Extending a lower bound as orbitals are added: the valence electrons of AlH⁻ at 5.40 Å

AlH⁻, with its nuclei 5.40 Å apart along z. We keep 5 electrons in 5 localized ROHF/cc-pVTZ orbitals of the doublet, and freeze the other 10. Filled in the mean field: 1 = s(Al), 2 = s(H). Half filled: 3 = px(Al). Empty: 4 = py(Al), 5 = pz(Al).

Let a_p and b_p remove an up and a down electron from orbital p, and E_pq = a_p†a_q + b_p†b_q. Then H = Σ h_pq E_pq + ½ Σ (pq|rs) (E_pq E_rs − δ_qr E_ps) is defined by these rounded integrals, with h_pq = h_qp and (pq|rs) = (qp|rs) = (rs|pq). Any others are set to zero. That can drop small repulsion integrals, apart from their mean field, which we add to h. With that and the rounding, this H is only a model of the active space. Energies are in millihartree.
h11 = −1112, h22 = −761, h33 = −836, h44 = −863, h55 = −868, h12 = −4, h15 = −27, h25 = −5
(11|11) = 349, (11|22) = 100, (11|33) = 297, (11|44) = 314, (11|55) = 308, (22|22) = 443, (22|33) = 98, (22|44) = 99, (22|55) = 118, (33|33) = 285, (33|44) = 264, (33|55) = 260, (44|44) = 312, (44|55) = 273, (55|55) = 303
(13|13) = 63, (14|14) = 68, (15|15) = 65, (25|25) = 13, (34|34) = 17, (35|35) = 16, (45|45) = 17
(11|12) = −2, (11|15) = −3, (11|25) = 24, (22|12) = 2, (22|15) = 15, (22|25) = −55, (33|25) = 20, (44|15) = 2, (44|25) = 21, (55|15) = 7, (55|25) = 22
(12|15) = 7, (14|45) = 2, (23|35) = 2, (24|45) = 2

We have numbered the empty orbitals roughly in order of falling occupation, from a preliminary diagonalization of the whole active space. We begin with orbitals 1 to 4, dropping every term of H that has another, and then bring back orbital 5. H, E₀, the operators and the sums over orbitals always refer to the orbitals kept so far.

E₀ is the lowest energy of this finite-basis H for 5 electrons with total spin 1/2. ⟨H⟩ is linear in the moments γ_pq = ⟨E_pq⟩ and Γ(pq|rs) = ⟨E_pq E_rs⟩ − δ_qr γ_ps, the spin-free one- and two-electron reduced density matrices (RDMs). As H is real, we can take the state to be real, with γ_pq = γ_qp and Γ(pq|rs) = Γ(rs|pq) = Γ(qp|sr). Minimizing ⟨H⟩ over all values of the moments that meet a chosen set of necessary conditions is a semidefinite program, and gives a lower bound (the variational 2-RDM method, or bootstrap).

Our operators are the excitations E_pq, the triplet excitations M_pq = √6 b_p†a_q, the singlet pairs S_pq = b_q a_p + b_p a_q, the triplet pairs T_pq = √6 a_q a_p, the hole pairs S† and T†, and c_p = √2 a_p and c†. The square roots only clear fractions. Averaging a state over all directions of its spin leaves γ and Γ unchanged, so we always do so, for trial states too. Then γ and Γ determine the averages of our operators' products. Normal ordering gives
⟨E_pq†E_rs⟩ = δ_pr γ_qs + Γ(qp|rs)
⟨M_pq†M_rs⟩ = 3δ_pr γ_qs − Γ(qp|rs) − 2Γ(qs|rp)
⟨S_pq†S_rs⟩ = Γ(pr|qs) + Γ(ps|qr)

The N-representability conditions that we impose are:
- Sum rules, two for the number of electrons and one for the total spin: Σ γ_pp = 5, Σ_r Γ(pq|rr) = 4γ_pq and Σ Γ(pq|qp) = −4.
- Box bounds: 0 ≤ γ_pp ≤ 2, 0 ≤ Γ(pp|qq) ≤ 4, and any other γ is within ±1 and Γ within ±2.
- ⟨A†A⟩ ≥ 0 for each single operator A above.
- The square O†O has ⟨O†O⟩ ≥ 0 for every real combination O of the operators in a chosen basis, so that their moment matrix ⟨A†B⟩ is positive semidefinite. It has a block for each type of operator, and the constant 1 counts as type E. Complete blocks give the P (S, T), Q (S†, T†) and G (E, M) conditions.

This H is small enough to diagonalize, so we do that first. To make a trial state, we take the main kets of the exact lowest state, and optimize and round their amplitudes. This trial state, which we don't normalize, gives an upper bound. In its kets, pq creates the singlet pair a_p†b_q† + a_q†b_p†, pp creates a_p†b_p†, and a lone p creates a_p†.
ψ = 20|11 22 3⟩ − 3|22 44 3⟩
Its energy is U ≈ −2673.335, and its correlation energy, counted from its first ket, is 10.3. The orbitals hold 1.96, 2.00, 1.00 and 0.04 electrons. By the gap we mean U minus the lower bound, and by a gain or loss a rise or fall of the lower bound. We also solve with complete blocks beforehand, and use that bound and E₀ to judge our progress and decide when to stop.

We start with an empty basis. The bound is then −2983.

At each step we look for single operators or small groups that would rule out the current minimizer, and shortlist them, mainly by cheap estimates that use ψ. We try each candidate by solving again, and keep the one that raises the bound most per operator. Those that we show or work through are picked afterwards: the winner, and a sample that favours large gains and violations. Choices are made before rounding, and ties or very near ties are broken arbitrarily. Gains, losses and computed bounds follow from the rounded gaps, so a very small gain or loss shows as zero. Moments, matrix entries, weights and other diagnostics are each rounded from unrounded values, so they can disagree in the last digits, or show as zero when small. Numbers are computed in floating point unless they are called proved. Proved bounds are rounded outwards, and the windows between them come from the printed numbers, as do percentages. By the minimizer we mean the optimal moments, taken near their analytic centre if they aren't unique.

In tables, O combines the new operators, and perhaps some already in the basis, so that its square has a negative average at the minimizer.

Steps 1 to 4, showing only what we keep:
step | gap | add | O | ⟨O†O⟩ | in ψ | gain
1 | 310 | S11†, S33†, S44† | S11† + S33† + 0.7 S44† | −17 | 1.2 | 281
2 | 29.30 | S12†, S22† | S12† + S22† | −12 | 0 | 16.00
3 | 13.30 | M11, M21 | M11 + M21 | −6.0 | 0 | 8.00
4 | 5.30 | S33, S44 | S33 + S44 | −3.6 | 0.09 | 3.94

With 9 operators added, the gap is 1.360. We stop here, and accept this gap against the 1.072 that complete blocks would leave. We try removing each operator in turn, but drop none.

The sum-of-squares certificate for the conditions that we chose, rounded to rational numbers and verified in exact arithmetic, proves E₀ ≥ −2674.695.

With the trial state, we have proved −2674.695 ≤ E₀ ≤ −2673.334, a window of 1.361, or 13% of ψ's correlation energy. Our earlier diagonalization gave E₀ ≈ −2673.337, so the lower bound is off by 1.358 and the upper by 0.003.

Now bring back orbital 5, pz(Al). That can lower E₀, so the last lower bound need not hold.

As before, we first diagonalize H, solve with complete blocks, and make a trial state:
ψ = 20|11 22 3⟩ − 3|22 44 3⟩ − 3|22 55 3⟩
Its energy is U ≈ −2681.115, and its correlation energy, counted from its first ket, is 18.1. The orbitals hold 1.91, 2.00, 1.00, 0.04 and 0.04 electrons, each rounded separately.

With the basis that we have, the bound is −3601.

The dual solution is a certificate: it writes ⟨H⟩ as the bound plus nonnegative terms, such as weighted squares. A term's slack is its value in ψ, so the slacks add up to the gap and show where the bound, or ψ, falls short. In a tight certificate, an operator's square can therefore have a large weight only if the operator nearly annihilates ψ. A certificate's split into squares isn't unique, so squares that we quote in different places can come from different splits.

No operator in the basis acts on the new orbital yet. So for as long as box bounds account for over 30% of the gap, we try whole classes of operators that do, and keep the class that gains most per operator if it closes at least a fifth of the gap. The gap is 920.
Slack in each block or other part of the certificate, leaving out any that rounds to zero: box bounds 905, single operators 6, S† 9.
Terms with most slack, taking at most one from each block: 150(2 − Γ(22|25)) has 300; 150(1 + γ25) has 150; 65(2 + Γ(15|15)) has 111.
The off-diagonal moments that lower the minimizer's energy most, relative to ψ, are Γ(22|25) = 2 (0.00 in ψ; coefficient −110 in ⟨H⟩, counting every term with this moment), Γ(15|15) = −2 (−0.29 in ψ; coefficient 65 in ⟨H⟩) and Γ(11|25) = −2 (0.00 in ψ; coefficient 48 in ⟨H⟩).
add | gain
E15, E25, E35, E45 | 0
E15, E25, E35, E45, E51, E52, E53, E54, E55 | 188
E51, E52, E53, E54 | 0
M15, M25, M35, M45 | 129
M15, M25, M35, M45, M51, M52, M53, M54, M55 | 361
M51, M52, M53, M54 | 78
S15, S25, S35, S45, S55 | 96
S15†, S25†, S35†, S45†, S55† | 775
T15, T25, T35, T45 | 0
T15†, T25†, T35†, T45† | 0
We keep S15†, S25†, S35†, S45† and S55†.

The gap is 145.2.
Slack by part: box bounds 124, single operators 6, S† 15.
Terms with most slack: 26(2 − Γ(12|25)) has 52; 12(1 − γ15) has 12; 12(1 + γ25) has 12.
Off the diagonal, the energy is lowered most by Γ(25|44) = −2 (0.00 in ψ; coefficient 42 in ⟨H⟩), Γ(25|55) = −1.59 (0.00 in ψ; coefficient 44 in ⟨H⟩), γ15 = 1 (0.00 in ψ; coefficient −54 in ⟨H⟩) and Γ(15|22) = −1.51 (0.00 in ψ; coefficient 30 in ⟨H⟩).
add | gain
E15, E25, E35, E45 | 0.0
E15, E25, E35, E45, E51, E52, E53, E54, E55 | 23.4
E51, E52, E53, E54 | 0.0
M15, M25, M35, M45 | 72.6
M15, M25, M35, M45, M51, M52, M53, M54, M55 | 92.9
M51, M52, M53, M54 | 32.9
S15, S25, S35, S45, S55 | 24.9
T15, T25, T35, T45 | 0.0
T15†, T25†, T35†, T45† | 0.0
We keep M15, M25, M35 and M45.

The gap is 72.6.
Terms with most slack: 7.0(2 + Γ(15|22)) has 14; 4.0(2 + Γ(14|45)) has 8.
add | gain
E15, E25, E35, E45 | 0.0
E15, E25, E35, E45, E51, E52, E53, E54, E55 | 18.7
E51, E52, E53, E54 | 0.0
M51, M52, M53, M54 | 16.7
M51, M52, M53, M54, M55 | 20.3
S15, S25, S35, S45, S55 | 17.2
T15, T25, T35, T45 | 0.0
T15†, T25†, T35†, T45† | 0.0
We keep M51, M52, M53 and M54.

We try the classes once more, but the one that gains most per operator would close less than a fifth of the gap, so we leave it out.

Step 1. The gap is 55.9. We try 29 candidates.
As a check, we then solve for each operator not yet in block M, with these gains: M12 → 1.1; M13 → 2.2; M14 → 6.7; M22 → 7.4; M23 → 1.9; M24 → 6.4; M31 → 1.9; M32 → 2.5; M33 → 2.5; M34 → 0.0; M41 → 2.0; M42 → 2.6; M43 → 0.0; M44 → 20.1; M55 → 3.6.
And for each not yet in block S: S11 → 1.7; S12 → 0.6; S13 → 0.0; S14 → 0.0; S15 → 0.3; S22 → 0.1; S23 → 0.0; S24 → 0.0; S25 → 0.8; S34 → 0.0; S35 → 0.0; S45 → 0.0; S55 → 0.4.
And for each not yet in block S†: S13† → 0.2; S14† → 11.4; S23† → 0.0; S24† → 5.1; S34† → 0.0.
The best of these is also the best of our candidates. We keep M44, which flips the spin in py(Al). The new certificate has M44 in the square of M44 − 0.98 M15 − 0.85 M25 + 0.22 M51 + …, with weight 1.3, and its cross terms with M44 supply all of the coefficient 4 of Γ(14|45) in ⟨H⟩.

Step 2. The gap is 35.8. We try 27 candidates, and show 12.
Slack by part: box bounds 12.2, single operators 7.4, M 2.5, S 0.2, S† 13.5.
Terms with most slack: the square of S11† + 0.3 S44† + 0.28 S33† + 0.26 S55† + … with weight 56 has 9; 4.0(2 + Γ(23|35)) has 8.
(a) The minimizer has Γ(24|54) = 0.35 (0.00 in ψ; coefficient 4 in ⟨H⟩), Γ(22|55) = 0.31, Γ(25|52) = 0.31 and Γ(44|44) = 0. For O = S44 − 0.7 S25,
⟨O†O⟩ = 2Γ(44|44) + 0.49[Γ(22|55) + Γ(25|52)] − 2.8Γ(24|54) = 0.00 + 0.30 − 0.98 = −0.68, against 0.11 in ψ.
Adding S25 gains 1.5.
(b) The minimizer has Γ(12|25) = 1.94 (0.00 in ψ; coefficient 0 in ⟨H⟩), γ22 = 1.46, γ55 = 0.54, Γ(11|55) = 0.87, Γ(15|22) = −1.53, Γ(15|51) = −0.54 and Γ(22|22) = 0.95. For O = M15 + 0.8 M22,
⟨O†O⟩ = [3γ55 − 2Γ(11|55) − Γ(15|51)] + 0.64[3γ22 − 3Γ(22|22)] − 1.6[2Γ(12|25) + Γ(15|22)] = 0.42 + 0.98 − 3.76 = −2.36, against 0.13 in ψ.
Adding M22 gains 10.0.
Gains from other candidates: E21 and E25 → 7.5; E32 and E35 → 8.7; M13 → 1.2; M14 → 0.7; M23 → 0.2; M32 → 0.0; M33 → 2.6; M42 → 0.0; S11 → 1.3; T12† and T25† → 11.1.
We keep M22, which flips the spin in s(H).

Step 3. The gap is 25.77. We try 27 candidates, and show 11.
Slack by part: box bounds 12.1, single operators 4.0, M 1.8, S 0.1, S† 7.8.
Terms with most slack: 4.0(2 + Γ(23|35)) has 8; the square of S11† + 0.25 S44† + 0.23 S33† + 0.21 S55† + … with weight 68 has 5.
(a) The minimizer has Γ(15|44) = −1.75 (0.00 in ψ; coefficient 4 in ⟨H⟩), γ44 = 0.19, Γ(11|44) = 0.11, Γ(14|41) = −0.07, Γ(14|45) = 0.70, Γ(44|55) = 0.22 and Γ(45|54) = −0.14. For O = M14 − M54,
⟨O†O⟩ = [3γ44 − 2Γ(11|44) − Γ(14|41)] + [3γ44 − 2Γ(44|55) − Γ(45|54)] + 2[Γ(14|45) + 2Γ(15|44)] = 0.42 + 0.27 − 5.60 = −4.91, against 0.26 in ψ.
Adding M14 gains 3.49.
(b) The minimizer has Γ(23|35) = −2 (0.00 in ψ; coefficient 4 in ⟨H⟩), γ33 = 0.96, γ55 = 0.14, Γ(22|55) = 0.09, Γ(25|33) = 0.17, Γ(25|52) = 0.09 and Γ(33|33) = 0. For O = M25 − 0.7 M33,
⟨O†O⟩ = [3γ55 − 2Γ(22|55) − Γ(25|52)] + 0.49[3γ33 − 3Γ(33|33)] + 1.4[2Γ(23|35) + Γ(25|33)] = 0.15 + 1.41 − 5.36 = −3.80, against 1.5 in ψ.
Adding M33 would constrain Γ(23|35) and Γ(15|33), whose box-bound terms have slack 8.0 + 4.0 = 12.0. It gains 3.05.
(c) The minimizer has Γ(15|33) = 2 (0.00 in ψ; coefficient 0 in ⟨H⟩), γ11 = 1.85, γ15 = −0.07, Γ(11|33) = 1.77, Γ(13|31) = −0.96, Γ(13|35) = 0, Γ(33|55) = 0.10 and Γ(35|53) = −0.10. For O = M35 + 0.7 M31,
⟨O†O⟩ = [3γ55 − 2Γ(33|55) − Γ(35|53)] + 0.49[3γ11 − 2Γ(11|33) − Γ(13|31)] + 1.4[3γ15 − Γ(13|35) − 2Γ(15|33)] = 0.32 + 1.46 − 5.89 = −4.11, against 1.5 in ψ.
Adding M31 would constrain Γ(15|33), whose box-bound term has slack 4.0. It gains 1.76.
Gains from other candidates: E15, E22 and E33 → 4.18; E23 and E53 → 5.96; M12 → 0.53; M32 → 0.00; S55 → 1.18; S13† → 0.10; S14† → 3.47; T14 and T45 → 2.70.
We keep M14, which moves an electron from py(Al) to s(Al) and flips its spin. Since M14 takes an electron from the nearly empty py(Al), it nearly annihilates ψ, and its square averages to only 0.13 there. The new certificate has M14 in the square of M54 − 0.95 M14 − 0.71 M45, with weight 0.70, and its cross terms with M14 supply 2.7 of the coefficient 4 of Γ(15|44) in ⟨H⟩.

Step 4. The gap is 22.28. We try 25 candidates, and show 10.
(a) The minimizer has Γ(23|35) = −2 (0.00 in ψ; coefficient 4 in ⟨H⟩), γ33 = 0.93, γ55 = 0.17, Γ(22|55) = 0.10, Γ(25|33) = 0.18, Γ(25|52) = 0.10 and Γ(33|33) = 0. For O = M25 − 0.7 M33,
⟨O†O⟩ = [3γ55 − 2Γ(22|55) − Γ(25|52)] + 0.49[3γ33 − 3Γ(33|33)] + 1.4[2Γ(23|35) + Γ(25|33)] = 0.21 + 1.37 − 5.35 = −3.77, against 1.5 in ψ.
Adding M33 gains 3.12.
(b) The minimizer has Γ(25|55) = −0.46 (0.00 in ψ; coefficient 44 in ⟨H⟩) and Γ(55|55) = 0.10. For O = S25 + S55,
⟨O†O⟩ = [Γ(22|55) + Γ(25|52)] + 2Γ(55|55) + 4Γ(25|55) = 0.20 + 0.20 − 1.84 = −1.44, against 0.13 in ψ.
Adding S25 and S55 gains 2.01, and separately they gain 0.57 and 0.86.
(c) The minimizer has Γ(15|33) = 0.42 (0.00 in ψ; coefficient 0 in ⟨H⟩), Γ(15|22) = −0.39 (0.00 in ψ; coefficient 30 in ⟨H⟩), γ22 = 1.83, Γ(15|51) = −0.07, Γ(22|22) = 1.68 and Γ(22|33) = 1.69. For O = E15 − 0.9 E33 + 0.5 E22,
⟨O†O⟩ = [γ55 + Γ(15|51)] + 0.81[γ33 + Γ(33|33)] + 0.25[γ22 + Γ(22|22)] − 1.8Γ(15|33) + Γ(15|22) − 0.9Γ(22|33) = 0.10 + 0.75 + 0.88 − 0.76 − 0.39 − 1.52 = −0.94, against 0.053 in ψ.
Adding E15, E22 and E33 gains 0.70.
Gains from other candidates: E23 and E53 → 5.81; E32 and E35 → 6.52; M41 → 0.19; M55 → 1.89; S12 → 0.21; S13† → 0.00; T12† and T25† → 2.39.
We keep E32 and E35.

If a square averages to −v at the minimizer, forcing it up to zero should raise the bound by about kv²/2, where k is its stiffness. A new operator often gains more than that, since it allows other squares too. One extra solve gives the stiffness of every square: 1/k = gᵀ(∇²Φ)⁻¹g, where g is the gradient of that average with respect to the independent moments, and Φ = −μ Σ log det is the interior-point solver's barrier, summed over the blocks and scalar inequalities, at the central path's point with μ = gap/200. These estimates can be a poor guide, so we leave them out at steps where box bounds account for much of the gap.

Step 5. The gap is 15.76. We try 27 candidates, and show 10.
Terms with most slack: the square of S11† + 0.31 S15† + 0.26 S44† + 0.23 S33† + … with weight 62 has 5.5; the square of S14† with weight 44 has 1.9.
(a) The minimizer has Γ(44|44) = 0 (0.04 in ψ), Γ(15|51) = −0.16 (0.00 in ψ; coefficient 65 in ⟨H⟩), Γ(14|54) = 0.021 (0.000 in ψ; coefficient 4 in ⟨H⟩) and Γ(11|55) = 0.19. For O = S44 − 0.7 S15,
⟨O†O⟩ = 2Γ(44|44) + 0.49[Γ(11|55) + Γ(15|51)] − 2.8Γ(14|54) = 0.000 + 0.015 − 0.059 = −0.044, against 0.086 in ψ.
Adding S15 would give the enlarged matrix the lowest eigenvalue −0.037, whose eigenvector's square has stiffness 30, which suggests a gain of 0.02. It gains 0.06.
(b) The minimizer has Γ(25|55) = −0.34 (0.00 in ψ; coefficient 44 in ⟨H⟩), γ55 = 0.19, Γ(22|55) = 0.16, Γ(25|52) = 0.03 and Γ(55|55) = 0.11. For O = M25 − M55,
⟨O†O⟩ = [3γ55 − 2Γ(22|55) − Γ(25|52)] + [3γ55 − 3Γ(55|55)] + 6Γ(25|55) = 0.22 + 0.24 − 2.04 = −1.58, against 0 in ψ.
Adding M55 would give eigenvalue −1.0 and stiffness 2.3, so we expect 1.2. It gains 1.80.
(c) The minimizer has Γ(15|33) = 0.49 (0.00 in ψ; coefficient 0 in ⟨H⟩), Γ(15|22) = −0.39 (0.00 in ψ; coefficient 30 in ⟨H⟩), γ22 = 1.85, γ33 = 0.93, Γ(22|22) = 1.72, Γ(22|33) = 1.71 and Γ(33|33) = 0. For O = E15 − 0.8 E33 + 0.4 E22,
⟨O†O⟩ = [γ55 + Γ(15|51)] + 0.64[γ33 + Γ(33|33)] + 0.16[γ22 + Γ(22|22)] − 1.6Γ(15|33) + 0.8Γ(15|22) − 0.64Γ(22|33) = 0.03 + 0.60 + 0.57 − 0.78 − 0.31 − 1.09 = −0.98, against 0.04 in ψ.
Adding E15, E22 and E33 would give eigenvalue −0.55 and stiffness 6.4, so we expect 1.0. They gain 0.90, though none of them helps alone.
Gains from other candidates: M12 → 0.50; M13 → 0.00; M24 → 0.33; M33 → 0.33; S11 → 0.63; S25 and S55 → 1.13; T12† and T25† → 2.61.
We keep M55, which flips the spin in pz(Al). The new certificate has M55 in the square of M11 + 0.36 M15 − 0.25 M21 − 0.11 M55 − 0.06 M51 + …, with weight 24, and its cross terms with M55 supply 4.7 of the coefficient 14 of Γ(15|55) in ⟨H⟩.

Step 6. The gap is 13.96. We try 28 candidates, and show 9.
Slack by part: box bounds 0.1, single operators 4.3, E 1.1, M 1.0, S 0.2, S† 7.3.
Off the diagonal, the energy is lowered most by Γ(14|41) = −0.19 (0.00 in ψ; coefficient 68 in ⟨H⟩), Γ(15|22) = −0.36 (0.00 in ψ; coefficient 30 in ⟨H⟩), Γ(15|51) = −0.14 (0.00 in ψ; coefficient 65 in ⟨H⟩) and Γ(22|25) = 0.05 (0.00 in ψ; coefficient −110 in ⟨H⟩).
add | lowest eigenvector of the enlarged matrix | eigenvalue −v | eigenvector's square in ψ | k | kv²/2 | gain
E15, E22, E33 | 0.7 E15 − 0.6 E33 + 0.3 E22 | −0.49 | 0.024 | 6.9 | 0.83 | 0.67
E21, E25 | 0.8 E21 − 0.6 E25 | −0.21 | 0 | 52 | 1.1 | 1.52
M12 | 0.6 M44 − 0.6 M12 − 0.4 M21 − 0.3 M25 + … | −0.18 | 0.089 | 11 | 0.18 | 0.23
M33 | 0.7 M25 − 0.5 M33 − 0.3 M22 − 0.3 M15 + … | −0.69 | 0.69 | 0.061 | 0.01 | 0.61
M41 | 0.7 M14 − 0.6 M54 + 0.3 M45 − 0.2 M41 | −0.13 | 0.11 | 17 | 0.14 | 0.16
S11 | S44 + 0.2 S11 + 0.1 S33 | −0.14 | 0.006 | 69 | 0.68 | 0.60
S25 | 0.6 S25 + 0.6 S33 − 0.6 S44 | −0.25 | 0.042 | 1.3 | 0.04 | 0.05
S55 | 0.7 S55 + 0.6 S33 + 0.3 S44 | −0.38 | 0.093 | 3.3 | 0.24 | 0.36
T12†, T25† | 0.8 T25† − 0.6 T12† | −0.52 | 0 | 7.9 | 1.1 | 2.62
We keep T12† and T25†. Since T12† puts an electron into the nearly full s(H), it nearly annihilates ψ, and its square averages to about 0 there. The new certificate has T12† in the square of T25† − 0.63 T12†, with weight 7.8, and its cross terms with T12† supply 10 of the coefficient 30 of Γ(15|22) in ⟨H⟩.

Step 7. The gap is 11.34. We try 30 candidates, and show 8.
Terms with most slack: the square of S11† + 0.24 S15† + 0.22 S44† + 0.22 S22† + … with weight 71 has 3.5; the square of S14† with weight 37 has 1.6.
add | eigenvector | −v | in ψ | k | kv²/2 | gain
E23, E53 | 0.8 E23 + 0.5 E53 + 0.4 E35 + 0.2 E32 | −0.35 | 0.26 | 10 | 0.61 | 0.79
E53 | 0.9 E35 + 0.4 E32 + 0.2 E53 | −0.035 | 0.24 | 120 | 0.07 | 0.13
M33 | 0.8 M25 − 0.4 M33 − 0.2 M55 − 0.1 M44 + … | −0.65 | 0.63 | 0.081 | 0.02 | 0.18
M41 | 0.7 M14 − 0.6 M54 + 0.3 M45 − 0.1 M41 | −0.086 | 0.12 | 31 | 0.11 | 0.09
S11 | S44 + 0.2 S11 + 0.08 S33 | −0.11 | 0.001 | 84 | 0.51 | 0.51
S12 | S44 − 0.2 S12 − 0.04 S33 | −0.089 | 0.17 | 11 | 0.04 | 0.12
S55 | 0.7 S55 + 0.6 S33 + 0.4 S44 | −0.41 | 0.10 | 6.4 | 0.54 | 0.55
T14, T45 | 0.7 T45 − 0.7 T14 | −0.11 | 0 | 2.2 | 0.01 | 0.03
We keep S55, which takes a singlet pair from pz(Al).

Step 8. The gap is 10.79. We try 28 candidates, and show 8.
add | eigenvector | −v | in ψ | k | kv²/2 | gain
E15, E22, E33 | 0.7 E15 − 0.6 E33 + 0.3 E22 | −0.33 | 0.038 | 17 | 0.93 | 0.67
E23, E53 | 0.8 E23 + 0.5 E53 + 0.3 E35 + 0.1 E32 | −0.32 | 0.25 | 13 | 0.67 | 0.86
M23 | 0.8 M23 − 0.6 M35 − 0.2 M53 | −0.35 | 0.15 | 0.13 | 0.01 | 0.04
M31 | M35 + 0.2 M31 + … | −0.24 | 0.24 | 0.11 | <0.01 | 0.00
M33 | 0.8 M25 − 0.5 M33 − 0.2 M55 − 0.1 M44 + … | −0.72 | 0.69 | 0.070 | 0.02 | 0.43
S11 | 0.7 S55 + 0.7 S44 + 0.2 S11 + 0.1 S33 | −0.21 | 0.002 | 69 | 1.5 | 1.48
S13† | S13† − 0.3 S35† | −0.14 | 0.12 | 0.085 | <0.01 | 0.00
T14, T45 | 0.8 T45 − 0.6 T14 | −0.19 | 0 | 2.5 | 0.05 | 0.14
We keep S11, which takes a singlet pair from s(Al). To see why S55 and S11 go together, note that S55|22 55 3⟩ = S11|11 22 3⟩. These kets have amplitudes −3 and 20 in ψ, so they cancel in S55 + 0.15 S11. Its square averages to 0 in ψ, against 0.086 for S55 alone. The new certificate has S11 in the square of S55 + 0.99 S44 + 0.37 S33 + 0.36 S11, with weight 4.0.

Step 9. The gap is 9.31. We try 28 candidates, and show 6.
Slack by part: single operators 4.2, E 0.9, M 0.3, S 0.1, S† 3.8.
add | eigenvector | −v | in ψ | k | kv²/2 | gain
M33 | 0.8 M25 − 0.5 M33 − 0.2 M55 − 0.2 M44 + … | −0.62 | 0.68 | 0.056 | 0.01 | 0.42
S15 | 0.7 S15 + 0.6 S55 − 0.3 S33 − 0.1 S44 + … | −0.13 | <0.001 | 31 | 0.26 | 0.35
S25 | 0.7 S44 + 0.6 S25 + 0.4 S33 + 0.1 S11 + … | −0.11 | 0.016 | 8.0 | 0.05 | 0.17
S13†, S23† | 0.7 S13† − 0.6 S23† − 0.4 S35† | −0.35 | 0.21 | 0.017 | <0.01 | 0.00
S23† | 0.9 S23† + 0.4 S35† | −0.14 | 0.16 | 0.10 | <0.01 | 0.00
T15† | 0.6 T12† − 0.6 T25† − 0.5 T15† | −0.049 | 0.035 | 13 | 0.02 | 0.05
We keep M33, which flips the spin in px(Al).

With 24 operators added, the gap is 8.89. We stop here, and accept this gap against the 5.21 that complete blocks would leave. We try removing each operator in turn, and drop M35, M45, M53, S35† and S45†, which add little. The gap is then 8.95.

The sum-of-squares certificate for the conditions that we chose, rounded to rational numbers and verified in exact arithmetic, proves E₀ ≥ −2690.07. These are some of its main squares:
weight | operator | slack
79 | S11† + 0.2 S44† + 0.19 S33† + 0.18 S55† + … | 2.0
43 | M11 − 0.18 M55 − 0.11 M44 + 0.1 M15 + … | 0.4
7.7 | S44 + 0.19 S11 + 0.18 S55 + 0.16 S33 | 0.004
5.5 | S55 + 0.19 S11 + 0.18 S33 | 0.03
1.3 | M15 + 0.58 M22 − 0.53 M55 + 0.23 M33 + … | 0.3
Note that S11†|22 44 3⟩ = S44†|11 22 3⟩. These kets have amplitudes −3 and 20 in ψ, so they cancel in S11† + 0.15 S44†. Its square averages to 0.088 in ψ, against 0.17 for S11† alone.

With the trial state, we have proved −2690.07 ≤ E₀ ≤ −2681.11, a window of 8.96, or 50% of ψ's correlation energy. Our earlier diagonalization gave E₀ ≈ −2681.68, so the lower bound is off by 8.39 and the upper by 0.57.

Here is a summary, with the gaps that complete blocks would leave, alone and with the T1 and T2 conditions (⟨O†O + OO†⟩ ≥ 0 for every cubic O):
orbitals | operators kept | gap | with P, Q and G | with T1 and T2 too
4 | 9 | 1.360 | 1.072 | 0.002
5 | 28 | 8.95 | 5.21 | 0.569